CO₄³⁷⁺ as a regular pentagon: a lower bound from the local energy of a combination of Slater functions

An electron moves around these fixed nuclei, with positions (x, y, z) in bohr:
  1: charge 6 at (0.173, 0, 0)
  2: charge 8 at (0.067, 0.146, 0)
  3: charge 8 at (−0.104, 0.09, 0)
  4: charge 8 at (−0.104, −0.09, 0)
  5: charge 8 at (0.067, −0.146, 0)
E is the ground-state energy. In atomic units, without the constant repulsion between the nuclei, H = −∇²/2 + V, where V is the sum over the nuclei of −(charge)/(distance from the nucleus). Write Δ for ∇².
A variational calculation with many Gaussians gives E ≈ −188.4 (computed). The task is to prove a lower bound without a basis set.

Terms that are alike share a coefficient, and are written as sums:
  Σ is over all the nuclei
  Σ_A is over nucleus 1
  Σ_B is over nuclei 2 and 5
  Σ_K is over the pairs (1, 2) and (1, 5), 0.18 apart
  Σ_L is over the pairs (2, 3) and (5, 4), 0.18 apart
  Σ_M is over the pair (3, 4), 0.18 apart
Inside a sum, a is the electron's distance from the first nucleus and b from the second. So |∇a| = 1 and Δa = 2/a, and c = ∇a·∇b is the cosine of the angle between the directions to the two nuclei. Also r² = x² + y² + z².

For a positive function P, which may have cusps but no kink across a surface, the local energy of φ = P is
  W = Hφ/φ = V − ΔP/(2P).
For any state ψ, integration by parts gives ⟨ψ|H − W|ψ⟩ = ∫|∇ψ − ψ∇φ/φ|²/2 ≥ 0, so E ≥ inf W (Barta's inequality). If P is a linear combination of fixed functions, W ≥ a given bound is one linear constraint on the coefficients for each point, so the best bound comes from linear programs, and needs no integrals. Only a few constraints are active. Adding a multiple of f to P changes W at the rate ((V − W)f − Δf/2)/P. The sum of these rates, weighted by the active constraints' Lagrange multipliers, is the rate at which the best bound starts to change, so it gives the coefficient's sign. The exception is an f that outgrows P far away, as a negative coefficient would then make P negative. Limits are for ε → 0⁺. Where W diverges, the constraint is that its leading coefficient is not negative, and the rates are those of that coefficient. The rates use the printed coefficients. Multipliers and optimized values are only computed. The multipliers add up to 1, apart from those where W diverges, and negligible ones are left out. “Proved” means that P > 0 and W ≥ the bound were verified for all configurations by interval arithmetic on boxes, with 1/r as a coordinate far away, and with each pole bounded through its coefficient. Proved bounds are rounded down, and the gaps and their percentages come from the bounds and E as printed.

Far away, W tends to −k²/2 if P falls off as exp(−kr), so the bound can only approach E if k ≤ √(−2E) ≈ 19.4. Start with equal orbitals on all the nuclei, P = Σ(exp(−16a)). At a nucleus, W has a pole with coefficient 16/P minus the charge. For one nucleus of each kind:
  nucleus 1: P ≈ 1.130, coefficient 8.159
  nucleus 2: P ≈ 1.131, coefficient 6.147
  nucleus 3: P ≈ 1.131, coefficient 6.147
No pole is negative, and E ≥ −272 is proved, which leaves a gap of 84 to the computed E. W is lowest at (0.01, 0, 0), 0.15 from nuclei 3 and 4, which is constraint (1).

Each new term comes from a scan of simple ones, with exponents and constants sized from the variational calculation. Every candidate in turn is added, with all the coefficients roughly optimized, and is set aside if that fails or makes them very large. One of the rest is picked by how close its bound comes to the computed E, with a penalty for a long formula. The other candidates shown are sampled afterwards, favouring those that gain, but leaving out any that beat it or nearly tie. Pairs of the candidates shown are tried too, though some may be skipped. A pair is kept only if it looks clearly better than those tried that include the term picked and have no tiny coefficient. These tries are reported only when they are adopted.

Round 1. About 100 candidates are tried for a term βf, including these:
  f = Σ_B(exp(−16a)/(0.3 + a)), Δf = Σ_B((−32/(a(0.3 + a)) + 256/(0.3 + a) − 2/(a(0.3 + a)²) + 32/(0.3 + a)² + 2/(0.3 + a)³) exp(−16a)).
  f = Σ_K(ab exp(−15a − 15b)), Δf = Σ_K((2a/b + 2b/a − 30a(2 + c) − 30b(2 + c) + 2c + 450ab(1 + c)) exp(−15a − 15b)).
  f = y² exp(−16√(0.02 + r²))/(0.02 + r²), Δf = (2/(0.02 + r²) − 112y²/((0.02 + r²)√(0.02 + r²)) − 14y²/(0.02 + r²)² + 256r²y²/(0.02 + r²)² + 80r²y²/((0.02 + r²)²√(0.02 + r²)) + 8r²y²/(0.02 + r²)³) exp(−16√(0.02 + r²)).
  f = exp(−16√(0.05 + r²)), Δf = (256r²/(0.05 + r²) + 16r²/((0.05 + r²)√(0.05 + r²)) − 48/√(0.05 + r²)) exp(−16√(0.05 + r²)).
  f = y² exp(−16√(0.05 + r²))/(0.05 + r²), Δf = (2/(0.05 + r²) − 112y²/((0.05 + r²)√(0.05 + r²)) − 14y²/(0.05 + r²)² + 256r²y²/(0.05 + r²)² + 80r²y²/((0.05 + r²)²√(0.05 + r²)) + 8r²y²/(0.05 + r²)³) exp(−16√(0.05 + r²)).
  f = Σ_M(ab exp(−8a − 8b)), Δf = Σ_M((2a/b + 2b/a − 16a(2 + c) − 16b(2 + c) + 2c + 128ab(1 + c)) exp(−8a − 8b)). It outgrows P far away, so β ≥ 0.
With all the coefficients optimized again:
  f | rate at (1) | best β | bound
  Σ_B(exp(−16a)/(0.3 + a)) | −24 | −0.18 | −267
  Σ_K(ab exp(−15a − 15b)) | 0.066 | 330 | −267
  y² exp(−16√(0.02 + r²))/(0.02 + r²) | −12 | −0.58 | −267
  exp(−16√(0.05 + r²)) | 8.4 | 31 | −222
  y² exp(−16√(0.05 + r²))/(0.05 + r²) | −1.3 | −11 | −262
  Σ_M(ab exp(−8a − 8b)) | 0.40 | 110 | −244
Keep exp(−16√(0.05 + r²)), so that P = Σ(exp(−16a)) + β exp(−16√(0.05 + r²)).
With β = 30, E ≥ −222 is proved, which leaves a gap of 34.
At the optimum, the active constraint is:
  (1) (0.009, 0.114, 0), 0.066 from nucleus 2: multiplier 1

Round 2. About 100 candidates are tried for a term γf, including these:
  f = z² exp(−16√(0.02 + r²))/(0.02 + r²), Δf = (2/(0.02 + r²) − 112z²/((0.02 + r²)√(0.02 + r²)) − 14z²/(0.02 + r²)² + 256r²z²/(0.02 + r²)² + 80r²z²/((0.02 + r²)²√(0.02 + r²)) + 8r²z²/(0.02 + r²)³) exp(−16√(0.02 + r²)).
  f = Σ_A(a² exp(−30a)), Δf = Σ_A((6 − 180a + 900a²) exp(−30a)).
  f = Σ_L(exp(−8a − 8b)/(a + b)), Δf = Σ_L((−16/(a(a + b)) − 16/(b(a + b)) + 128(1 + c)/(a + b) − 2/(a(a + b)²) − 2/(b(a + b)²) + 32(1 + c)/(a + b)² + 4(1 + c)/(a + b)³) exp(−8a − 8b)).
  f = Σ_M(exp(−15a − 15b)), Δf = Σ_M((−30/a − 30/b + 450 + 450c) exp(−15a − 15b)).
  f = Σ_K((a + b) exp(−8a − 8b)), Δf = Σ_K((2/a + 2/b − 64 − 16a/b − 16b/a + 128a + 128b − 32c + 128ac + 128bc) exp(−8a − 8b)). It outgrows P far away, so γ ≥ 0.
With all the coefficients optimized again:
  f | rate at (1) | best γ | bound
  z² exp(−16√(0.02 + r²))/(0.02 + r²) | −1.5 | −6.3 | −213
  Σ_A(a² exp(−30a)) | −0.012 | −77 | −221
  Σ_L(exp(−8a − 8b)/(a + b)) | 280 | 0.011 | −219
  Σ_M(exp(−15a − 15b)) | −1.1 | no gain (meaning under about 1% of what is left to gain)
  Σ_K((a + b) exp(−8a − 8b)) | −0.15 | no gain
Keep z² exp(−16√(0.02 + r²))/(0.02 + r²), so that P = Σ(exp(−16a)) + β exp(−16√(0.05 + r²)) + γz² exp(−16√(0.02 + r²))/(0.02 + r²).
With γ = −6 and β = 31, E ≥ −214 is proved, which leaves a gap of 26.
At the optimum, the active constraints are:
  (1) (0.013, 0.121, 0), 0.060 from nucleus 2: multiplier 0.87
  (2) (0, 0, 0.11), 0.18 from nuclei 3 and 4: multiplier 0.13

Round 3. So far k = 16. Try other values in P = Σ(exp(−ka)) + β exp(−k√(0.05 + r²)) + γz² exp(−k√(0.02 + r²))/(0.02 + r²), optimizing the coefficients for each:
  k = 13: −220.1
  k = 15: −214.8
  k = 16: −213.4
  k = 18: −213.1
  k = 19: −214.6
Keep k = 18, so that P = Σ(exp(−18a)) + β exp(−18√(0.05 + r²)) + γz² exp(−18√(0.02 + r²))/(0.02 + r²).
With γ = −12 and β = 70, E ≥ −214 is proved, which leaves a gap of 26.

So far, P = Σ(exp(−18a)) + 70 exp(−18√(0.05 + r²)) − 12z² exp(−18√(0.02 + r²))/(0.02 + r²)
gives E ≥ −214. The gap is 14% of the binding energy, −E.

The search went further. Those steps are left out, as each gained little or was not proved, but they did lead to a better bound. The best one proved is E ≥ −208.2, which leaves a gap of 20, and comes from
  P = Σ(exp(−18a)) + 47 exp(−18√(0.05 + r²)) − 6.6z² exp(−18√(0.02 + r²))/(0.02 + r²) + 100 Σ_B(a² exp(−30a)) + 5.6 Σ_L((b² − a²) exp(−40b)).